5 + 10 unequal charges on the sphere S² with the Riesz repulsion 1/r²

15 classical particles lie on the unit sphere in ℝ³: 5 of kind A with charge q = 1 and 10 of kind B with charge q = 6. A pair at chord distance r has the energy qq′ times 1/r². Enclose the lowest total energy E₀.

Bounds are rounded outwards (lower ones down, upper ones up). Unless stated otherwise, gaps come from the printed bounds.

With t = x·y = 1 − r²/2, two unit charges have f(t) = 1/(2 − 2t). The zonal polynomials of S² are P₁ = t, P₂ = (3t² − 1)/2, P₃ = (5t³ − 3t)/2, P₄ = (35t⁴ − 30t² + 3)/8, … By the addition theorem, Σ_ij z_i z_j P_k(t_ij) ≥ 0 for any weights z.

First take z = q. Then any h = Σ c_k P_k ≤ f with c₁, c₂, … ≥ 0 gives E₀ ≥ [4225c₀ − 365h(1)]/2, as Σq = 65 and Σq² = 365. That is the Delsarte–Yudin problem for M = 845/73 ≈ 11.575 equal particles. If their low multipoles vanished, a particle's partners would have Σ t^j = M⟨t^j⟩ − 1, with the uniform average ⟨t^j⟩, that is −1, 2.8584, −1, 1.3151, −1, … The best h of degree m touches f at the nodes t of their Gauss or Radau rule, with weights w, and proves 182.5 Σ w f. The table uses the unrounded t and w.
m | t (w) | f(t) | lower bound
1 | −0.095 (10.58) | 0.4568 | 881
2 | −1 (2.56), 0.194 (8.02) | 0.2500, 0.6204 | 1024
3 | −0.645 (4.9), 0.381 (5.67) | 0.3040, 0.8072 | 1107.8
4 | −1 (0.93), −0.463 (4.74), 0.432 (4.91) | 0.2500, 0.3418, 0.8807 | 1126.6

A single h touches f at the same t for all pairs, whatever their charges. Instead give pairs of the kinds a and b their own h_ab = c_ab + Σ G_k[a, b] P_k ≤ f. If the matrices G_k are positive semidefinite, each multipole term T_k = ½ Σ_ij q_i q_j G_k[a_i, a_j] P_k(t_ij) is nonnegative, and E is a constant plus Σ_pairs qq′(f − h_ab) + Σ T_k. A certificate of degree 4, checked in interval arithmetic, is
h_AA = 0.7987 + 1.409 P₁ + 1.293 P₂ + 1.08 P₃ + 0.646 P₄
h_AB = 0.8189 + 1.117 P₁ + 0.865 P₂ + 0.525 P₃ + 0.208 P₄
h_BB = 0.7526 + 0.886 P₁ + 0.579 P₂ + 0.263 P₃ + 0.067 P₄
The G_k pass an exact positivity test, with determinants 0.00069, 0.00042, 0.0084, 1.8×10⁻⁵. The constant is qq′c_ab for each pair, less ½q² Σ_k G_k[a, a] for each particle:
E₀ ≥ 10 × 0.7987 + 300 × 0.8189 + 1620 × 0.7526 − 2.5 × 4.428 − 180 × 1.795 = 1138.699.

Semidefinite programs give the best certificates. The middle columns are the dual optimum's nearest shell with at least 0.05 partners, as t (partners), and are uncertified.
degree | A around A | A around B | B around B | lower bound | seconds
1 | 0.054 (4) | −0.024 (5) | −0.109 (9) | 882 | 0.05
2 | 0.404 (2.15) | 0.298 (3.85) | 0.172 (6.83) | 1027 | 0.09
4 | 0.76 (3.13) | 0.605 (1.81) | 0.389 (4.46) | 1139.1 | 0.1
5 | 0.83 (0.76) | 0.646 (1.86) | 0.385 (4.4) | 1144.90 | 0.1
6 | 0.833 (0.56) | 0.65 (1.89) | 0.384 (4.4) | 1145.12 | 0.2
10 | 0.213 (0.85) | 0.661 (1.89) | 0.397 (4.09) | 1147.76 | 0.4
18 | 0.252 (0.62) | 0.661 (1.89) | 0.397 (4.08) | 1147.77 | 0.6

The best of 800 numerical descents (point group C2v) has its nearest pairs in these ranges (up to four in a row).
pairs | t (partners) | energy of all such pairs
A around A | 0.15 to 0.12 (2), −0.2 (0.8), −0.75 (0.8), −0.92 (0.4) | 4.58
A around B | 0.72 to 0.57 (2), −0.07 (0.2), −0.14 to −0.16 (0.8), −0.34 (0.2) | 236.01
B around B | 0.45 to 0.34 (3.8), 0.02 (0.2), −0.05 (0.4), −0.16 (0.8) | 909.52
So 1147.77 ≤ E₀ ≤ 1150.11. Relative to the upper bound, the gap is 2.0% with a single h of degree 4, and with matrices 23% at degree 1, 11% at 2, 0.96% at 4, 0.45% at 5, 0.43% at 6, 0.20% at 10 and 0.20% at 18.

From unrounded values, the last gap comes from f − h on AB pairs (27%), f − h on BB pairs (25%), T₆ (10%), T₈ (7%) and other terms, each no larger (31% in all). In the degree-18 certificate, the top eigenvectors of G₁, G₂, …, times the charges, weight a B 4.44, 3.61, 2.66, 1.68, 0.71, −0.15, −0.9, −1.56 times as much as an A, against the charge ratio 6.